Weighted cluster bounds for the ionic t–V model on the honeycomb bilayer at n = 5/8

Spinless fermions move on an infinite two-dimensional lattice with sites A, B, C and D in each cell. Each cell's bonds, with the far end's cell offset in brackets, are of two types:
  α: A–B, C–D, B–A(1,0), D–C(1,0), B–A(0,1), D–C(0,1), with t = 1
  β (between the layers): A–C, B–D, with t = 1.5
Each site has four bonds.

  H = Σ_bonds [−t T_ij + V n_i n_j] + Σ_sites ε n_i,

with T_ij = c†_i c_j + h.c. and n_i = c†_i c_i. Here V = −0.5; ε = −2 on A and D; ε = 2 on B and C. There are n = 5/8 fermions per site, or 5/2 per cell, and e is the ground-state energy per site. How well do clusters of 2 to 14 sites bound e from below?

Bounds are rounded outwards (lower ones down, upper ones up), and levels are rounded down unless marked “about”. Unless stated otherwise, gaps and percentages come from the printed numbers.

Single bonds. Sharing each site's terms equally among its bonds writes H − μ Σ n_i, with μ = 2.5, as a sum of two-site operators h.
  α, 6 per cell (1 = A, 2 = B): h = −T_12 − 0.5 n_1 n_2 − 1.125 n_1 − 0.125 n_2. With N = 0 to 2 fermions the lowest levels are 0, −0.625 − 0.5√5 ≥ −1.7431 and −1.75.
  β, 2 per cell (1 = A, 2 = C): h = −1.5 T_12 − 0.5 n_1 n_2 − 1.125 n_1 − 0.125 n_2. The levels are 0, −0.625 − 0.5√10 ≥ −2.2062 and −1.75.
A cell has ⟨Σ n_i⟩ = 2.5, so e ≥ [6 × (−1.75) + 2 × (−2.2062) + 2.5 × 2.5]/4 = −2.1656.

Upper bounds come from trial states. Uncorrelated sites, filled at random so as to minimize just the on-site terms, have energy −1. A Hartree–Fock state with about equal densities on equivalent sites gives e ≤ −1.5076. Separate strips holding 7/8 of the bonds, in matrix-product states of bond dimension 50, give e ≤ −1.4728. A gap is the distance from a lower bound to −1.5076, relative to the energy −1 + 1.5076 = 0.5076 gained over the uncorrelated sites.

Anderson's clusters. Averaging a ground state over the lattice's symmetries keeps its energy and gives equivalent terms equal means. The equivalent sites are A ~ D and B ~ C. So if a cluster operator h has the same total coefficient, for each type of term, as one cell of H − μ Σ n_i, then 4e − 2.5μ = ⟨h⟩, which is at least the lowest level λ of h over all sectors of particle number. Each bound has its own best μ, and a cluster's means refer to a mixture of the lowest states of h with the right density. The table gives the lower bound on e when each total is shared equally, and when the shares are optimized. Sites are named by position, so B10 is site B of cell (1,0).
row | sites | shape | bonds | largest sector | equal weights | optimized | gap | seconds
(a) | A00 B00 C00 | path | 1α 1β | 3 | −1.9338 | −1.9338 | 84% | <0.1
(b) | A00 B00 C00 D00 | 4-ring | 2α 2β | 6 | −1.8202 | −1.8202 | 62% | <0.1
(c) | A00 B00 D00 A01 | star | 2α 1β | 6 | −2.0086 | −2.0078 | 99% | <0.1
(d) | A00 B00 C00 D00 A01 | 4-ring, one dangling site | 3α 2β | 10 | −1.8073 | −1.7949 | 57% | <0.1
(e) | A00 B00 D00 A01 A10 | star | 3α 1β | 10 | −1.9135 | −1.8940 | 76% | <0.1
(f) | A00 B00 C00 D00 A01 C01 | two 4-rings | 4α 3β | 20 | −1.7045 | −1.6431 | 27% | 0.1
(g) | A00 B00 C00 D00 A01 A10 | 4-ring, two dangling sites | 4α 2β | 20 | −1.8131 | −1.7696 | 52% | 0.1
(h) | A00 B00 C00 D00 A01 C01 A10 | two 4-rings, one dangling site | 5α 3β | 35 | −1.7347 | −1.6421 | 26% | 0.2
(i) | A00 B00 C00 D00 A01 C01 A10 C10 | three 4-rings | 6α 4β | 70 | −1.6732 | −1.5579 | 9.9% | 0.2
(j) | A01 B01 C01 D01 A10 B10 D10 A11 C11 | three 4-rings, one dangling site | 7α 4β | 126 | −1.6885 | −1.6302 | 24% | 0.5
(k) | A00 B00 C00 D00 A01 B01 C01 A10 C10 | three 4-rings, one dangling site | 7α 4β | 126 | −1.6784 | −1.5573 | 9.8% | 0.5
(l) | A01 B01 C01 D01 A10 B10 C10 D10 A11 C11 | four 4-rings | 8α 5β | 252 | −1.6665 | −1.6226 | 23% | 0.6
(m) | A01 B01 C01 D01 A02 C02 B10 A11 B11 C11 | three 4-rings, two dangling sites | 8α 4β | 252 | −1.6657 | −1.5543 | 9.2% | 0.9
(n) | B00 D00 A01 B01 C01 D01 A10 B10 C10 D10 A11 C11 | six 4-rings, two 6-rings | 12α 6β | 924 | −1.6080 | −1.6080 | 20% | 0.5
(o) | A01 B01 C01 D01 A02 C02 B10 D10 A11 B11 C11 D11 | five 4-rings | 10α 6β | 924 | −1.6645 | −1.5518 | 8.7% | 1
(p) | A00 B00 C00 D00 A01 B01 C01 D01 A10 B10 C10 D10 A11 C11 | seven 4-rings, two 6-rings | 14α 7β | 3432 | −1.6179 | −1.5552 | 9.4% | 9
(q) | A01 B01 C01 D01 A02 C02 A10 B10 D10 A11 B11 C11 D11 A20 | five 4-rings, two dangling sites | 12α 6β | 3432 | −1.6888 | −1.5515 | 8.6% | 12
With equal weights (c), (e), (g), (h), (j), (k), (p) and (q) each lose to some smaller cluster. Optimized, (i) with 8 sites beats every equal-weight row. At equal size, optimized (m) beats (l), (o) beats (n) and (q) beats (p) despite having fewer bonds.

Number the sites as listed, from 1. Row (c) has bonds α 12 24, β 23. Its optimized weights, at μ = −0.01, round to
  h = −6(T_12 + T_24)/2 − 3 T_23 − 3(n_1 n_2 + n_2 n_4)/2 − n_2 n_3 − 2.32(n_1 + n_4)/2 − 1.66 n_3 + 4.02 n_2.
With 0, 1, 2, … fermions the lowest levels are about 0.00, −4.51, −6.33, −8.006, −3.96. The proved minimum gives e ≥ [−8.0062 − 0.01 × 2.5]/4 = −2.0078.

Row (d) has bonds α 12 25 34, β 13 24. Its optimized weights, at μ = 0.8, round to
  h = −2.92 T_12 − 1.13 T_25 − 1.95 T_34 − 1.47 T_13 − 1.53 T_24 − 1.86 n_1 n_2 − 0.14 n_2 n_5 − n_3 n_4 − 0.35 n_1 n_3 − 0.65 n_2 n_4 − 2.51 n_1 − 1.89 n_4 − 1.2 n_5 + 1.66 n_2 + 0.74 n_3.
The levels are about 0.00, −4.97, −7.53, −9.180, −9.178, −7.20. The proved minimum gives e ≥ [−9.1804 + 0.8 × 2.5]/4 = −1.7951. A separate certificate, not shown, has less rounded coefficients, and its own minimum over all particle numbers gives −1.7949.

Row (f) has bonds α 12 25 34 46, β 13 24 56. Its optimized weights, at μ = 0.69, round to
  h = −1.31(T_12 + T_25)/2 − 4.69(T_34 + T_46)/2 − 0.79(T_13 + T_56)/2 − 2.21 T_24 − 0.46(n_1 n_2 + n_2 n_5)/2 − 2.54(n_3 n_4 + n_4 n_6)/2 + 0.65(n_1 n_3 + n_5 n_6)/2 − 1.65 n_2 n_4 − 1.52(n_1 + n_5)/2 − 3.86 n_4 + 1.62 n_2 + (n_3 + n_6)/2.
The levels are about 0.00, −6.17, −7.28, −8.296, −8.298, −8.299, −6.76. The proved minimum gives e ≥ [−8.2988 + 0.69 × 2.5]/4 ≥ −1.6435. A separate certificate with less rounded coefficients gives −1.6431.

Row (k) has bonds α 12 25 28 34 47 49 56, β 13 24 57 89. In its certificate, at μ = 0.61, h is the sum over rows of the coefficient times the average of the operators.
operators | equal share | mean at equal shares (uncertified) | optimized coefficient, rounded
T_ij on α bonds, total −6:
  T_12, T_28 | 2/7 | 0.21 | −0.67
  T_25 | 1/7 | 0.22 | −0.38
  T_34, T_49 | 2/7 | 0.36 | −3.25
  T_47 | 1/7 | 0.35 | −1.64
  T_56 | 1/7 | 0.56 | −0.06
T_ij on β bonds, total −3:
  T_13, T_89 | 1/2 | 0.57 | −0.43
  T_24 | 1/4 | 0.32 | −2.29
  T_57 | 1/4 | 0.41 | −0.28
n_i n_j on α bonds, total −3:
  n_1 n_2, n_2 n_8 | 2/7 | 0.70 | −0.19
  n_2 n_5 | 1/7 | 0.66 | −0.17
  n_3 n_4, n_4 n_9 | 2/7 | 0.20 | −1.62
  n_4 n_7 | 1/7 | 0.29 | −0.83
  n_5 n_6 | 1/7 | 0.12 | −0.19
n_i n_j on β bonds, total −1:
  n_1 n_3, n_8 n_9 | 1/2 | 0.17 | 0.38
  n_2 n_4 | 1/4 | 0.63 | −1.44
  n_5 n_7 | 1/4 | 0.29 | 0.06
n_i on A and D, total −5.22:
  n_1, n_8 | 1/2 | 0.88 | −0.94
  n_4 | 1/4 | 0.82 | −3.9
  n_5 | 1/4 | 0.83 | −0.38
n_i on B and C, total 2.78:
  n_2 | 1/5 | 0.80 | 1.39
  n_3, n_9 | 2/5 | 0.28 | 0.74
  n_6 | 1/5 | 0.23 | 0.16
  n_7 | 1/5 | 0.39 | 0.49
The levels are about 0.00, −5.90, −6.56, −7.16, −7.755, −7.755, −7.755, −7.753, −7.752, −6.44. The proved minimum gives e ≥ [−7.7554 + 0.61 × 2.5]/4 = −1.5576. A separate certificate with less rounded coefficients gives −1.5573. Equal weights let ⟨n_1 n_2⟩ exceed ⟨n_5 n_6⟩ by 0.58, and the optimum brings both to about 0.33.

Reweighting (k) gains 0.1211, or 71% of its gap at equal weights. By the unrounded bounds of separate runs, reweighting only n_i n_j gives 42% of that gain, only n_i gives 40% and only T_ij gives 34%. Reweighting all but n_i n_j gives 95%, all but n_i gives 80% and all but T_ij gives 57%.

The gap 0.0497 of (k) splits among the terms of H by the difference of their uncertified means:
term | coefficient per site | mean in the bound | in the best trial state | part of the gap
T_ij on α bonds | −1.5 | 0.3474 | 0.2859 | 0.092
T_ij on β bonds | −0.75 | 0.4049 | 0.4083 | −0.003
n_i n_j on α bonds | −0.75 | 0.3272 | 0.3171 | 0.008
n_i n_j on β bonds | −0.25 | 0.3161 | 0.2959 | 0.005
n_i on A and D | −1 | 0.8290 | 0.8554 | −0.026
n_i on B and C | 1 | 0.4210 | 0.3946 | −0.026

Result: −1.5515 ≤ e ≤ −1.5076, a gap of 8.6%. The lower bound comes from row (q), by a separate certificate that is not shown.